Weighted Anderson clusters for the spin-1 Heisenberg cross-coupled ladder

Each cell n ∈ ℤ has spins aₙ and bₙ of length 1 (ħ = 1), and

H = Σₙ [aₙ·aₙ₊₁ + bₙ·bₙ₊₁ + aₙ·bₙ + aₙ·bₙ₊₁ + bₙ·aₙ₊₁].

Bound the ground-state energy per cell, e, by sharing each coupling among its copies in a finite cluster, equally and then optimally.

Gaps come from the printed, rounded bounds.

If the translates of K add up to H, then e is at least K's lowest level. All bounds are verified and rounded outwards. On the consecutive sites b₁, a₂, b₂, a₃, b₃, a₄ (written b₁…a₄), equal shares give

K = (1/2) (a₂·a₃ + a₃·a₄ + b₁·b₂ + b₂·b₃ + a₂·b₂ + a₃·b₃) + a₂·b₃ + (1/3) (b₁·a₂ + b₂·a₃ + b₃·a₄).

The lowest sectors of K begin at −4.5474 for total spin 0 (15 multiplets), −4.189 for 1 (36), −3.443 for 2 (40) and −2.301 for 3 (29). So e ≥ −4.548.

The lowest multiplet has ⟨a₂·a₃⟩ = −1.00 and ⟨a₃·a₄⟩ = −1.70; ⟨b₁·b₂⟩ = −1.70 and ⟨b₂·b₃⟩ = −1.00. To first order, moving part of a positive coupling to a copy with a higher mean raises the level. Optimizing and rounding gives

K = 0.75 a₂·a₃ + 0.25 a₃·a₄ + 0.25 b₁·b₂ + 0.75 b₂·b₃ + 0.5 a₂·b₂ + 0.5 a₃·b₃ + a₂·b₃ + 0.25 b₁·a₂ + 0.5 b₂·a₃ + 0.25 b₃·a₄.

The lowest sectors of K begin at −4.383 for total spin 0, −4.212 for 1, −3.789 for 2 and −2.816 for 3. So e ≥ −4.383.

Matrix-product states of bond dimension χ give e ≤ −3.384 (χ = 2), −3.680 (χ = 4), −3.745 (χ = 8), −3.754 (χ = 16) and −3.760 (χ = 32 to 48). For 7 of the 11 clusters tried, picked by their results, the table has the lower bound with equal shares, that level's total spin, and the bound with optimized shares. A gap is the distance to −3.760 as a fraction of |e| ≈ 3.760.

cluster | spins | states | equal shares | total spin | gap | optimized | gap | time
a₁…b₂ | 4 | 81 | −5 | 0 | 33% | −5 | 33% | 0.01 s
a₁…a₃ | 5 | 243 | −4.398 | 1 | 17% | −4.379 | 16% | 0.05 s
a₁…b₃ | 6 | 729 | −4 | 2 | 6.4% | −4 | 6.4% | 0.03 s
a₁…a₄ | 7 | 2187 | −4.087 | 1 | 8.7% | −4.00001 | 6.4% | 0.2 s
a₁…b₄ | 8 | 6561 | −4.074 | 0 | 8.4% | −4.00001 | 6.4% | 1 s
b₁…a₅ | 8 | 6561 | −4.224 | 0 | 12% | −4.00001 | 6.4% | 3 s
a₁…a₅ | 9 | 19683 | −4.007 | 1 | 6.6% | −3.936 | 4.7% | 3 s

So −3.936 ≤ e ≤ −3.760. The lower bound comes from the row a₁…a₅, by a separate certificate that is not printed.

On a₁…a₅, the rounded shares below, listed from left to right, prove e ≥ −3.937. This cluster's −3.936 in the table above uses the shares before rounding. At the optimum, some state of the lowest level gives all copies of a term one mean. The means are uncertified.

term | copies' means at equal shares | new shares | common mean at the optimum | trial state
aₙ·aₙ₊₁ | −1.26, −1.13, −1.22, −1.46 | 0.22, 0.41, 0.28, 0.09 | −1.234 | −1.190
bₙ·bₙ₊₁ | −1.33, −1.15, −1.25 | 0.21, 0.47, 0.32 | −1.236 | −1.190
aₙ·bₙ | 1.00, 1.00, 0.99, 0.99 | 0.01, 0.5, 0.1, 0.39 | 1.000 | 1.000
aₙ·bₙ₊₁ | −1.33, −1.23, −1.33 | 0.23, 0.47, 0.3 | −1.256 | −1.190
bₙ·aₙ₊₁ | −1.26, −1.06, −1.15, −1.29 | 0.2, 0.41, 0.29, 0.1 | −1.209 | −1.190

Periodic rings have the uncertified energies per cell −4.0000 for 4 cells (below [−3.936, −3.760]) and −3.2278 for 5 (above).

With coupling J on bₙ·aₙ₊₁, the cluster b₁…a₄ has these rounded best shares. The upper bounds use χ ≤ 16.

J | equal-share bound | shares of aₙ·aₙ₊₁ | bₙ·bₙ₊₁ | aₙ·bₙ | bₙ·aₙ₊₁ | e ≥ | e ≤
0.25 | −4.041 | 0.75, 0.25 | 0.25, 0.75 | 0.5, 0.5 | 0, 0.25, 0 | −3.684 | −3.047
0.5 | −4.152 | 0.8, 0.2 | 0.3, 0.7 | 0.5, 0.5 | 0.1, 0.3, 0.1 | −3.878 | −3.229
1.5 | −5.120 | 0.5, 0.5 | 0, 1 | 0.5, 0.5 | 0, 0.5, 1 | −5 | −4.399
2 | −5.797 | 1, 0 | 0.5, 0.5 | 0.9, 0.1 | 1.1, 0.6, 0.3 | −5.707 | −5.120